Lattice gas on the lattice of A15 chains, with V₁, V₂ and V₄

The infinite lattice of A15 chains has sites (0,2,−1), (2,−1,0), (2,1,0), (0,2,1), (−1,0,2), (1,0,2), repeated with periods (4,0,0), (0,4,0) and (0,0,4), with metric R² = x² + y² + z². Each site has an occupation n = 0 or 1, and H = Σ V nᵢnⱼ, counting each pair once, with couplings labelled by symmetry class.

class | R² | example | pairs per site
1 | 4 | (2,−1,0) to (2,1,0) | 1
2 | 6 | (2,1,0) to (0,2,1) | 4
4 | 16 | (−2,1,0) to (2,1,0), no site at its midpoint | 2

Bound the least energy per site E₀ at each density θ from 0 to 1/2, for (V₁, V₂, V₄) = (12, 9, 2), (4, 1, −2) and (8, 5, −2).

With spatial averages θ = ⟨n⟩ and P = ⟨nᵢnⱼ⟩, the energy per site is E = V₁P₁ + 4V₂P₂ + 2V₄P₄. An inequality that holds in every state of a small cluster can be averaged over all the cluster's symmetry images. That makes it a linear constraint on these moments in any configuration, periodic or not. Below, a, b, c, … are the values on a cluster's sites, in order, and brackets give the classes of their pairs. Coexisting domains of two structures attain the chord between their points (θ, E). Kanamori's method proves a chord to be E₀ by writing E minus the chord as a sum of nonnegative terms.

For (12, 9, 2), E = 12P₁ + 36P₂ + 4P₄. A search of periodic cells suggests these structures, with moments (θ, P₁, P₂, P₄):
I: the empty lattice; (0, 0, 0, 0); E = 0
II: particles only at (−1,0,−2), (2,−1,0), (0,2,1), (5,0,2), (0,−2,3), (2,1,4), with periods (4,4,4), (4,−4,4), (−4,4,4) (24-site cell, space group I-43d); (1/4, 0, 0, 0); E = 0
III: particles only where 2x + y + z ≡ 1, 3 mod 8 (12-site cell, space group P4₂/mnm); (1/3, 1/6, 0, 1/6); E = 8/3
IV: particles only where 2x + y + z ≡ 0, 5, 7 mod 8 (12-site cell, space group P-4n2); (1/2, 1/6, 1/6, 1/6); E = 26/3

Chord I–II is exact, as E = 12P₁ + 36P₂ + 4P₄ ≥ 0.
On the tetrahedron a (0,2,−1), b (−2,1,0), c (2,1,0), d (0,2,1) [ad in class 1; ab, ac, bd, cd in 2; bc in 4], the integer N = a+b+c+d has ⟨N⟩ = 4θ and ⟨N²⟩ = 4θ + 2P₁ + 8P₂ + 2P₄, so (N−1)(N−2) ≥ 0 gives L₁ = 1 − 4θ + P₁ + 4P₂ + P₄ ≥ 0.
On the tetrahedron a (2,−1,0), b (2,1,0), c (1,0,2), d (3,0,2) [ab, cd in 1; ac, ad, bc, bd in 2], N = a+b+c+d has ⟨N⟩ = 4θ and ⟨N²⟩ = 4θ + 4P₁ + 8P₂, so (N−1)(N−2) ≥ 0 gives L₂ = 1 − 4θ + 2P₁ + 4P₂ ≥ 0.
Chord II–III is exact, as E − (32θ − 8) = 4L₁ + 4L₂ + 4P₂ ≥ 0.
On (2,1,0), (0,2,1), (1,0,2) [all pairs in class 2], (a+b+c−1)(a+b+c−2) ≥ 0 gives L₃ = 1 − 3θ + 3P₂ ≥ 0.
Chord III–IV is exact, as E − (36θ − 28/3) = 4L₁ + 4L₂ + (4/3)L₃ ≥ 0.

So at chemical potential μ the ground state has θ = 1/4 for 0 < μ < 32 and θ = 1/3 for 32 < μ < 36. A linear program at fixed θ also bounds E₀, starting from the range that the one-site moment leaves each term alone (Fréchet's inequalities). The table gives its bound at the θ of II, III and IV as larger clusters are admitted, and the worst gap there, relative to the 13/3 by which IV beats a random arrangement with the same θ, which has E = 13.

θ | 1/4 | 1/3 | 1/2 | gap
each term alone (Fréchet) | 0 | 0 | 0 | 200%
plus L on ≤ 3 sites | 0 | 0 | 6 | 62%
plus L on ≤ 4 sites | 0 | 8/3 | 26/3 | 0

For (4, 1, −2), E = 4P₁ + 4P₂ − 4P₄. The candidates are:
I: θ = 0, E = 0
V: particles only where y ≡ 3 mod 4 (6-site cell, space group P-4m2); (1/6, 0, 0, 1/6); E = −2/3
VI: particles only where y − z ≡ 3 mod 4 (6-site cell, space group Ama2); (1/3, 0, 1/12, 1/3); E = −1
VII: particles only where x − y + z ≡ 1 mod 4 (6-site cell, space group R32); (1/2, 0, 1/4, 1/2); E = −1

On (−2,1,0), (2,1,0) [in class 4], L₄ = ⟨b(1−a)⟩ = θ − P₄ ≥ 0.
Chord I–V is exact, as E + 4θ = 4L₄ + 4P₁ + 4P₂ ≥ 0.
On a (0,2,−1), b (−2,1,0), c (2,1,0), d (−2,3,0), e (2,3,0), f (0,2,1), g (−1,0,2), k (1,0,2), add these lines, whose means follow the arrows:
  4(b + c) − 2(a + f + g + k) → 0
  2(af + gk) + bd + ce → 6P₁
  6(bg + ck) + 2(fg + fk) + ab + ac + ad + ae + bf + cf + df + ef → 24P₂
  −2de − 10bc → −12P₄
  2(ag + ak + dg + ek) − 4(bk + cg) → 0, in a further class 3, with R² = 14
Over 2⁸ states the least sum is −2, so L₅ = 1 + 3P₁ + 12P₂ − 6P₄ ≥ 0.
Chord V–VI is exact, as E − (−2θ − 1/3) = 2L₄ + (1/3)L₅ + 3P₁ ≥ 0.
Chord VI–VII is exact, as E + 1 = L₂ + 4L₄ + 2P₁ ≥ 0.
So θ = 1/6 for −4 < μ < −2 and θ = 1/3 for −2 < μ < 0. At θ = 1/2 the linear program's bound, with Fréchet's inequalities always kept, drops from −1 to −4/3 without L₂. No other single L matters there.

For (8, 5, −2), E = 8P₁ + 20P₂ − 4P₄. The candidates are:
I: θ = 0, E = 0
V: θ = 1/6, E = −2/3
VIII: particles only where 3x − 3y + 2z ≡ 0, 9 mod 12 (18-site cell, space group Ama2); (2/9, 0, 0, 1/6); E = −2/3
VI: θ = 1/3, E = 1/3
VII: θ = 1/2, E = 3

Chord I–V is exact, as E + 4θ = 4L₄ + 8P₁ + 20P₂ ≥ 0.
Chord V–VIII is exact, as E + 2/3 = (2/3)L₅ + 6P₁ + 12P₂ ≥ 0.
On (−2,1,0), (2,1,0), (1,0,2) [bc in 2; ac in 3; ab in 4], (b+c−a)(b+c−a−1) ≥ 0 gives θ + P₂ − P₄ − P₃ ≥ 0. On a (2,−1,0), b (2,1,0), c (0,2,1), d (1,0,2), e (3,0,2) [ab, de in 1; ad, ae, bc, bd, be, cd in 2; ac, ce in 3], N = a+b+c+d+e has ⟨N⟩ = 5θ and ⟨N²⟩ = 5θ + 4P₁ + 12P₂ + 4P₃, so (N−1)(N−2) ≥ 0 gives 1 − 5θ + 2P₁ + 6P₂ + 2P₃ ≥ 0. Adding these two with weights 2 and 1 cancels P₃ and leaves L₆ = 1 − 3θ + 2P₁ + 8P₂ − 2P₄ ≥ 0.
On a (1,0,−2), b (0,−2,−1), c (0,2,−1), d (2,−3,0), e (−2,−1,0), f (2,−1,0), g (−2,1,0), k (2,1,0), l (2,3,0), m (0,−2,1), o (0,2,1), p (1,0,2), add:
  4(e + g) − 2(a + p) − 6(b + c + d + f + k + l + m + o) → −44θ
  6(bm + co + df + kl) + 4eg → 28P₁
  6(bd + bf + ck + cl + dm + fm + ko + lo) + 5(ab + ac + af + ak + fp + kp + mp + op) → 88P₂
  −4(ap + ef + gk) → −12P₄
  3(ad + al + dp + lp) + am + ao + bp + cp − 4(ae + ag + ep + gp) → 0, in class 3
Over 2¹² states the least sum is −12, so L₇ = 3 − 11θ + 7P₁ + 22P₂ − 3P₄ ≥ 0.
On a cluster of 14 sites, optimized weights (not listed), checked on all 2¹⁴ states, give L₈ = 10 − 34θ + 23P₁ + 68P₂ − 13P₄ ≥ 0.
Chord VIII–VI is not proved: E − (9θ − 111/41) = L₆ + (10/41)L₇ + (4/41)L₈ + (84/41)P₁ ≥ 0 falls 5/123 short, at moments (11/41, 0, 1/41, 8/41) for which no structure was found.
On the sites of L₅, add:
  3(b + c) − (d + e) − 4(a + f + g + k) → −12θ
  2(af + gk) + bd + ce → 6P₁
  6(bg + ck) + 2(fg + fk) + ab + ac + ad + ae + bf + cf + df + ef → 24P₂
  −2de − 10bc → −12P₄
  2(ag + ak + dg + ek) − 4(bk + cg) → 0, in class 3
Over 2⁸ states the least sum is −6, so L₉ = 1 − 2θ + P₁ + 4P₂ − 2P₄ ≥ 0.
Chord VI–VII is exact, as E − (16θ − 5) = 3L₂ + 2L₉ ≥ 0.
So θ = 1/6 for −4 < μ < 0. This leaves out the structures next to an unproved chord. At θ = 1/2 the linear program's bound drops from 3 to 2 without L₂ and 8/3 without L₉. No other single L matters there.

The searches whose results were kept took 1 s.